A dilute three-dimensional Bose gas with one repulsive step

Spinless bosons fill space, with ħ = mass = 1 and a pair potential v(r) that is 0.25 up to r = 1 and 0 beyond. We bound the ground-state energy per particle, e, in the thermodynamic limit, at the densities n = 0.00001, n = 10⁻⁷, n = 5×10⁻⁹ and n = 10⁻¹⁷.

Bounds on e are rounded outwards (lower ones down, upper ones up), and the gaps between them come from the printed numbers. Each k² is rounded down.

Solve ∇²f = vf outwards, with sinh(κr)/r and cosh(κr)/r, κ = √v: κ = 0.5 gives f′/f = 0.08198 at r = 1. Matching 1 − a/r gives the scattering length a = 0.08198/1.08198 = 0.07577. Energies marked * are in units of the dilute limit, 2πna. The mean field would give e* ≤ 1.100.

Dyson's lemma. If −∇²f + vf = k²f has f > 0 and f′ ≥ 0 up to R, then integrating along rays in the other particles' Voronoi cells gives H ≥ k²X/2, where X counts the particles with a neighbour within R. The others form a packing, so their share is at most √2/(nR³) (Hales), and e ≥ k²(1 − share)/2.

From above, take such an f with f′(b) just above 0, scaled to 1 from b on. Its product over pairs has e = (n/2)∫g(v − ½∇²ln f) (Jackson–Feenberg). The bracket is nonnegative, and as f ≤ 1 the pair distribution obeys g ≤ f²/(1 − h)², with h = n∫(1 − f²). So e ≤ e₂/(1 − h)², where e₂ = (n/2)∫(f′² + vf²).

Quantity | n = 0.00001 | n = 10⁻⁷ | n = 5×10⁻⁹ | n = 10⁻¹⁷
na³ | 4.35×10⁻⁹ | 4.35×10⁻¹¹ | 2.18×10⁻¹² | 4.35×10⁻²¹
R | 66 | 310 | 860 | 700000
k² | 7.92×10⁻⁷ | 7.63×10⁻⁹ | 3.57×10⁻¹⁰ | 6.62×10⁻¹⁹
packed share | 0.492 | 0.475 | 0.445 | 0.412
e* ≥ | 0.0422 | 0.0420 | 0.0416 | 0.0408
b | 20 | 100 | 300 | 200000
h | 0.000762 | 0.000191 | 0.0000857 | 7.62×10⁻⁸
e₂* | 1.00456 | 1.0009 | 1.0003 | 1.0000
e* ≤ | 1.0061 | 1.0013 | 1.0005 | 1.0001

Cells (Lieb–Yngvason). In Neumann cells of side ℓ, keep a share η of the kinetic energy, with gap Δ = ηπ²/(2ℓ²), and turn the rest into UX, with U = (1 − η)k²/2. In the constant state |0⟩ of p particles, let q be the chance that a pair is within R, and q₀ ≤ 1 its value without walls. Then ⟨X⟩ ≥ x = p(q/q₀)(1 − (1 − q₀)^(p−1)), and counting pairs gives ⟨X²⟩/⟨X⟩ ≤ w = min(p, p(p − 1)q[2 + (p − 2)(4q₀ + (p − 3)q)]/x). Since X ≥ X|0⟩⟨0|X/⟨X⟩, the cell's energy Eₚ is at least the smaller root of E² − (Δ + Uw)E + ΔUx, and E₁ = 0. If Eₚ ≥ μp − c up to a p at which Eₚ ≥ μp, superadditivity extends that to all p, and e ≥ μ − c/(nℓ³). The tables show a few p, and their x, w and Eₚ* use unrounded inputs.

n = 0.00001: ℓ = 79, R = 17, k² = 0.0000466 and η = 0.23 give Δ* = 38.2, U* = 3.77 and q = 0.03236. Take μ* = 0.6974.
p | 2 | 4 | 9 | 13
x | 0.06471 | 0.3723 | 2.016 | 4.036
w | 2.000 | 2.502 | 5.231 | 9.250
Eₚ* | 0.2046 | 1.153 | 5.543 | 9.082
Eₚ* − μ*p | −1.1902 | −1.6366 | −0.7336 | 0.0158
The worst of all p ≤ 13 is p = 4, so e* ≥ 0.6974 − 1.6366/4.93039, which certifies 0.365.

n = 10⁻⁷: ℓ = 480, R = 67, k² = 7.57×10⁻⁷ and η = 0.19 give Δ* = 85.5, U* = 6.44 and q = 0.009686. Take μ* = 0.97259.
p | 2 | 5 | 11 | 21 | 31
x | 0.01937 | 0.1904 | 1.013 | 3.657 | 7.667
w | 2.000 | 2.233 | 3.270 | 6.874 | 13.14
Eₚ* | 0.10855 | 1.0612 | 5.5176 | 18.017 | 30.155
Eₚ* − μ*p | −1.83663 | −3.80175 | −5.18089 | −2.40739 | 0.00471
The worst of all p ≤ 31 is p = 11, so e* ≥ 0.97259 − 5.18089/11.0592, which certifies 0.504.

n = 5×10⁻⁹: ℓ = 1400, R = 170, k² = 4.63×10⁻⁸ and η = 0.15 give Δ* = 159, U* = 8.27 and q = 0.006517. Take μ* = 1.143.
p | 2 | 6 | 13 | 29 | 44
x | 0.01303 | 0.1926 | 0.9757 | 4.789 | 10.57
w | 2.000 | 2.231 | 3.175 | 8.160 | 16.89
Eₚ* | 0.09764 | 1.438 | 7.202 | 32.43 | 57.63
Eₚ* − μ*p | −2.18836 | −5.42 | −7.657 | −0.717 | 7.338
The worst of all p ≤ 44 is p = 13, so e* ≥ 1.143 − 7.657/13.72, which certifies 0.584.

n = 10⁻¹⁷: ℓ = 2.5×10⁶, R = 80000, k² = 4.43×10⁻¹⁶ and η = 0.025 give Δ* = 4150, U* = 45.4 and q = 0.0001324. Take μ* = 1.815.
p | 2 | 79 | 158 | 397 | 636
x | 0.0002647 | 0.8114 | 3.249 | 20.26 | 51.20
w | 2.000 | 2.832 | 5.343 | 23.44 | 57.92
Eₚ* | 0.01175 | 36.01 | 144.0 | 880.0 | 2030
Eₚ* − μ*p | −3.61825 | −107.375 | −142.77 | 159.445 | 875.66
The worst of all p ≤ 636 is p = 158, so e* ≥ 1.815 − 142.77/156.25, which certifies 0.901.

Result | n = 0.00001 | n = 10⁻⁷ | n = 5×10⁻⁹ | n = 10⁻¹⁷
e* ≥, cells reoptimized for Temple's Ux(Δ − Uw)/(Δ − Ux) | 0.327 | 0.486 | 0.573 | 0.900
best gap/upper bound | 64% | 50% | 42% | 9.9%